Uncertainty principles compared for a quadratic-plus-quartic potential in two dimensions

(a) A particle in two dimensions has H = −∇² + V with V = r⁴/4 + 9r² (ħ²/2m = 1). E₀ is its lowest energy. Find which inequalities for the kinetic energy T bound E₀, and how well.
(b) E₀ is its lowest energy with angular momentum ℓ = 2. The rest is as in (a).
(c) E₀ is its lowest energy with angular momentum ℓ = 3. The rest is as in (a).

Bounds are rounded outwards (lower ones down, upper ones up). Gaps and percentages come from the rounded numbers as printed.

(a) The ground state has no node, so work among radial states. Here ∇²ψ = ψ″ + ψ′/r, with weight r.

The radial field r^q has divergence (q + 1)r^(q − 1), so Cauchy–Schwarz gives 4T⟨r^(2q)⟩ ≥ (q + 1)²⟨r^(q − 1)⟩². The power means ⟨r^k⟩^(1/k) grow with k.

Hardy, q = −1. T ≥ 0, so H ≥ U = r⁴/4 + 9r², and
  U = r⁴/4 + 9r² ≥ 0
gives E₀ ≥ 0.

Coulomb, q = 0. With s = 1/⟨1/r⟩, T ≥ 1/(4s²), while ⟨r⁴⟩ ≥ s⁴ and ⟨r²⟩ ≥ s². So ⟨H⟩ ≥ F = s⁴/4 + 9s² + 1/(4s²), and
  s²(F − 3) = s⁶/4 + 9s⁴ − 3s² + 1/4 = 9(s² − 1/6)² + s⁶/4 ≥ 0
gives E₀ ≥ 3.

Heisenberg, q = 1. With s = √⟨r²⟩, T ≥ 1/s², while ⟨r⁴⟩ ≥ s⁴ and ⟨r²⟩ = s². So ⟨H⟩ ≥ F = s⁴/4 + 9s² + 1/s², and
  s²(F − 6) = s⁶/4 + 9s⁴ − 6s² + 1 = 9(s² − 1/3)² + s⁶/4 ≥ 0
gives E₀ ≥ 6.

Upper bound. The mean energy of any trial state is at least E₀. The state ψ = e^(−ar²/2) has ⟨rⁿ⁺²⟩/⟨rⁿ⟩ = (n + 2)/(2a), and kinetic energy a. So ⟨H⟩ = a + 1/(2a²) + 9/a, which has a minimum near a = 3.05, and a = 37/12 gives E₀ ≤ 37/12 + 72/1369 + 108/37 = 99469/16428 < 6.05485.

So 6.00000 ≤ E₀ ≤ 6.05485, a gap of 0.91% of the zero-point energy. Numerically (uncertified) E₀ ≈ 6.054448. On the same scale the lower bounds 0.00000, 3.00000 and 6.00000 miss it by 100%, 50% and 0.90%, and the upper by 0.0066%.

(b) Writing ψ = r²e^(2iθ)f(r) makes f a radial function in 6 dimensions, with ∇²f = f″ + 5f′/r and weight r⁵.

The radial field r^q has divergence (q + 5)r^(q − 1), so Cauchy–Schwarz gives 4T⟨r^(2q)⟩ ≥ (q + 5)²⟨r^(q − 1)⟩².

Hardy, q = −1. T ≥ 4⟨1/r²⟩, so H ≥ U = r⁴/4 + 9r² + 4/r², and
  r²(U − 12) = r⁶/4 + 9r⁴ − 12r² + 4 = 9(r² − 2/3)² + r⁶/4 ≥ 0
gives E₀ ≥ 12.

Coulomb, q = 0. With s = 1/⟨1/r⟩, T ≥ 25/(4s²), while ⟨r⁴⟩ ≥ s⁴ and ⟨r²⟩ ≥ s². So ⟨H⟩ ≥ F = s⁴/4 + 9s² + 25/(4s²), and
  s²(F − 15) = s⁶/4 + 9s⁴ − 15s² + 25/4 = 9(s² − 5/6)² + s⁶/4 ≥ 0
gives E₀ ≥ 15.

Heisenberg, q = 1. With s = √⟨r²⟩, T ≥ 9/s², while ⟨r⁴⟩ ≥ s⁴ and ⟨r²⟩ = s². So ⟨H⟩ ≥ F = s⁴/4 + 9s² + 9/s², and
  s²(F − 18) = s⁶/4 + 9s⁴ − 18s² + 9 = 9(s² − 1)² + s⁶/4 ≥ 0
gives E₀ ≥ 18.

Upper bound. The state f = e^(−ar²/2) has ⟨rⁿ⁺²⟩/⟨rⁿ⟩ = (n + 6)/(2a), and kinetic energy 3a. So ⟨H⟩ = 3a + 3/a² + 27/a, which has a minimum near a = 3.11, and a = 25/8 gives E₀ ≤ 75/8 + 192/625 + 216/25 = 91611/5000 = 18.3222.

So 18.0000 ≤ E₀ ≤ 18.3222, a gap of 1.8% of the height above the bottom of the well. Numerically (uncertified) E₀ ≈ 18.32119. On the same scale the lower bounds 12.0000, 15.0000 and 18.0000 miss it by 35%, 18% and 1.8%, and the upper by 0.0055%.

(c) Writing ψ = r³e^(3iθ)f(r) makes f a radial function in 8 dimensions, with ∇²f = f″ + 7f′/r and weight r⁷.

The radial field r^q has divergence (q + 7)r^(q − 1), so Cauchy–Schwarz gives 4T⟨r^(2q)⟩ ≥ (q + 7)²⟨r^(q − 1)⟩².

Hardy, q = −1. T ≥ 9⟨1/r²⟩, so H ≥ U = r⁴/4 + 9r² + 9/r², and
  r²(U − 18) = r⁶/4 + 9r⁴ − 18r² + 9 = 9(r² − 1)² + r⁶/4 ≥ 0
gives E₀ ≥ 18.

Coulomb, q = 0. With s = 1/⟨1/r⟩, T ≥ 49/(4s²), while ⟨r⁴⟩ ≥ s⁴ and ⟨r²⟩ ≥ s². So ⟨H⟩ ≥ F = s⁴/4 + 9s² + 49/(4s²), and
  s²(F − 21) = s⁶/4 + 9s⁴ − 21s² + 49/4 = 9(s² − 7/6)² + s⁶/4 ≥ 0
gives E₀ ≥ 21.

Heisenberg, q = 1. With s = √⟨r²⟩, T ≥ 16/s², while ⟨r⁴⟩ ≥ s⁴ and ⟨r²⟩ = s². So ⟨H⟩ ≥ F = s⁴/4 + 9s² + 16/s², and
  s²(F − 73/3) = s⁶/4 + 9s⁴ − 73s²/3 + 16 = (s² − 4/3)²(s²/4 + 23/3) + 2(s² − 13/12)² + 5/216 ≥ 0
gives E₀ ≥ 73/3 > 24.333.

Upper bound. The state f = e^(−ar²/2) has ⟨rⁿ⁺²⟩/⟨rⁿ⟩ = (n + 8)/(2a), and kinetic energy 4a. So ⟨H⟩ = 4a + 5/a² + 36/a, which has a minimum near a = 3.13, and a = 19/6 gives E₀ ≤ 38/3 + 180/361 + 216/19 = 26570/1083 < 24.534.

So 24.333 ≤ E₀ ≤ 24.534, a gap of 0.82% of the height above the bottom of the well. Numerically (uncertified) E₀ ≈ 24.5310. On the same scale the lower bounds 18.000, 21.000 and 24.333 miss it by 27%, 14% and 0.81%, and the upper by 0.012%.